Seven particles with springs and Coulomb repulsion: the lowest level of each permutation symmetry

Seven particles of equal mass move in the three-dimensional continuum at zero total momentum, with H = Σpᵢ²/2m + Σv(rᵢⱼ) over 21 pairs and v(r) = r² + 3/r. Units are ħ = m = 1. Functions of their positions are sorted by Young diagrams, from the symmetric [7] to the antisymmetric [1,1,1,1,1,1,1]. Bound the bottom E of the spectrum for each diagram. Which orderings follow?

Bounds are rounded outwards (lower ones down, upper ones up). Gaps come from the printed numbers.

Pairs. At zero total momentum H is the sum over pairs of ap² + v with a = 2/7 (Hall–Post), so an even pair is above that operator's lowest even level, and an odd pair above its lowest odd one. These are at least 4.904 and 5.334. On average, even pairs outnumber odd ones by the diagram's content, Σ(column − row).
Stars. H is also half the sum, over each choice of a central particle, of the others moving independently around it in ap² + v with a = 1/6 (Lévy-Leblond). They must fill its levels as if each column of the diagram were one kind of fermion. Let Fₙ be the sum of the lowest n states; labels such as 1p count the levels within a partial wave. A column of length n then contributes [(7 − n)Fₙ + nFₙ₋₁]/2. The lowest states are at or above 4.665 (1s), 4.922 (1p ×3) and 5.358 (1d ×5).
diagram | content | even, odd pairs | pairs: E ≥
[7] | 21 | 21, 0 | 102.9
[6,1] | 14 | 17.5, 3.5 | 104.4
[5,2] | 9 | 15, 6 | 105.5
[5,1,1] | 7 | 14, 7 | 105.9
[4,3] | 6 | 13.5, 7.5 | 106.2
[4,2,1] | 3 | 12, 9 | 106.8
[4,1,1,1] | 0 | 10.5, 10.5 | 107.4
[3,3,1] | 1 | 11, 10 | 107.2
[3,2,2] | −1 | 10, 11 | 107.7
[3,2,1,1] | −3 | 9, 12 | 108.1
[3,1,1,1,1] | −7 | 7, 14 | 109.0
[2,2,2,1] | −6 | 7.5, 13.5 | 108.7
[2,2,1,1,1] | −9 | 6, 15 | 109.4
[2,1,1,1,1,1] | −14 | 3.5, 17.5 | 110.5
[1,1,1,1,1,1,1] | −21 | 0, 21 | 112.0
Stars beat pairs for none of these; for [1,1,1,1,1,1,1] they give 3.5 F₆ ≥ 105.5.

Upper bounds come from one determinant for each column, a product that has exactly that symmetry because the columns fill nested sets of oscillator orbitals, the lowest being exp(−r²/2s), filled in the order x, y, z, xx, xy, xz, yy, …. With Q quanta, their internal kinetic energy is (Q + 9)/2s, and their potential energy is a sum of Talmi integrals Iₖ, the means of v in the densities r²ᵏ exp(−r²/2s). As v is convex in r², any tangent α + λr² lies below it, and that solvable problem bounds E from the same side (envelope theory). The gap to the best lower bound is relative to the trial state's kinetic energy.
diagram | Q | ⟨V⟩ | s | E ≤ | envelope: E ≥ | gap
[7] | 0 | 21I₀ | 0.621 | 110.2 | 91.8 | 101%
[6,1] | 1 | (35/2)I₀ + (7/2)I₁ | 0.573 | 111.6 | 93.7 | 83%
[5,2] | 2 | (59/4)I₀ + (11/2)I₁ + (3/4)I₂ | 0.534 | 113.1 | 95.8 | 74%
[5,1,1] | 2 | 14I₀ + 7I₁ | 0.532 | 112.6 | 95.8 | 65%
[4,3] | 3 | (51/4)I₀ + 6I₁ + (9/4)I₂ | 0.503 | 114.8 | 98.0 | 72%
[4,2,1] | 3 | (23/2)I₀ + (17/2)I₁ + I₂ | 0.5 | 114.0 | 98.0 | 60%
[4,1,1,1] | 3 | (21/2)I₀ + (21/2)I₁ | 0.497 | 113.3 | 98.0 | 49%
[3,3,1] | 4 | (39/4)I₀ + (17/2)I₁ + (11/4)I₂ | 0.474 | 115.6 | 100.3 | 61%
[3,2,2] | 4 | 9I₀ + 10I₁ + 2I₂ | 0.472 | 115.1 | 100.3 | 54%
[3,2,1,1] | 4 | (33/4)I₀ + (23/2)I₁ + (5/4)I₂ | 0.47 | 114.6 | 100.3 | 47%
[3,1,1,1,1] | 5 | (27/4)I₀ + (109/8)I₁ − 2I₂ + (21/8)I₃ | 0.45 | 116.7 | 102.7 | 50%
[2,2,2,1] | 5 | 6I₀ + (25/2)I₁ + (5/2)I₂ | 0.446 | 115.6 | 102.7 | 44%
[2,2,1,1,1] | 6 | (81/16)I₀ + (231/16)I₁ − (33/16)I₂ + (57/16)I₃ | 0.43 | 118.2 | 105.2 | 50%
[2,1,1,1,1,1] | 7 | (25/8)I₀ + (67/4)I₁ − (35/8)I₂ + (11/2)I₃ | 0.413 | 119.6 | 107.8 | 47%
[1,1,1,1,1,1,1] | 9 | (157/8)I₁ − (31/4)I₂ + (73/8)I₃ | 0.386 | 122.6 | 113.2 | 40%

What follows. The bounds order 5 of the 105 pairs of diagrams: [7] is below [2,1,1,1,1,1] and [1,1,1,1,1,1,1]; [6,1], [5,2] and [5,1,1] are below [1,1,1,1,1,1,1].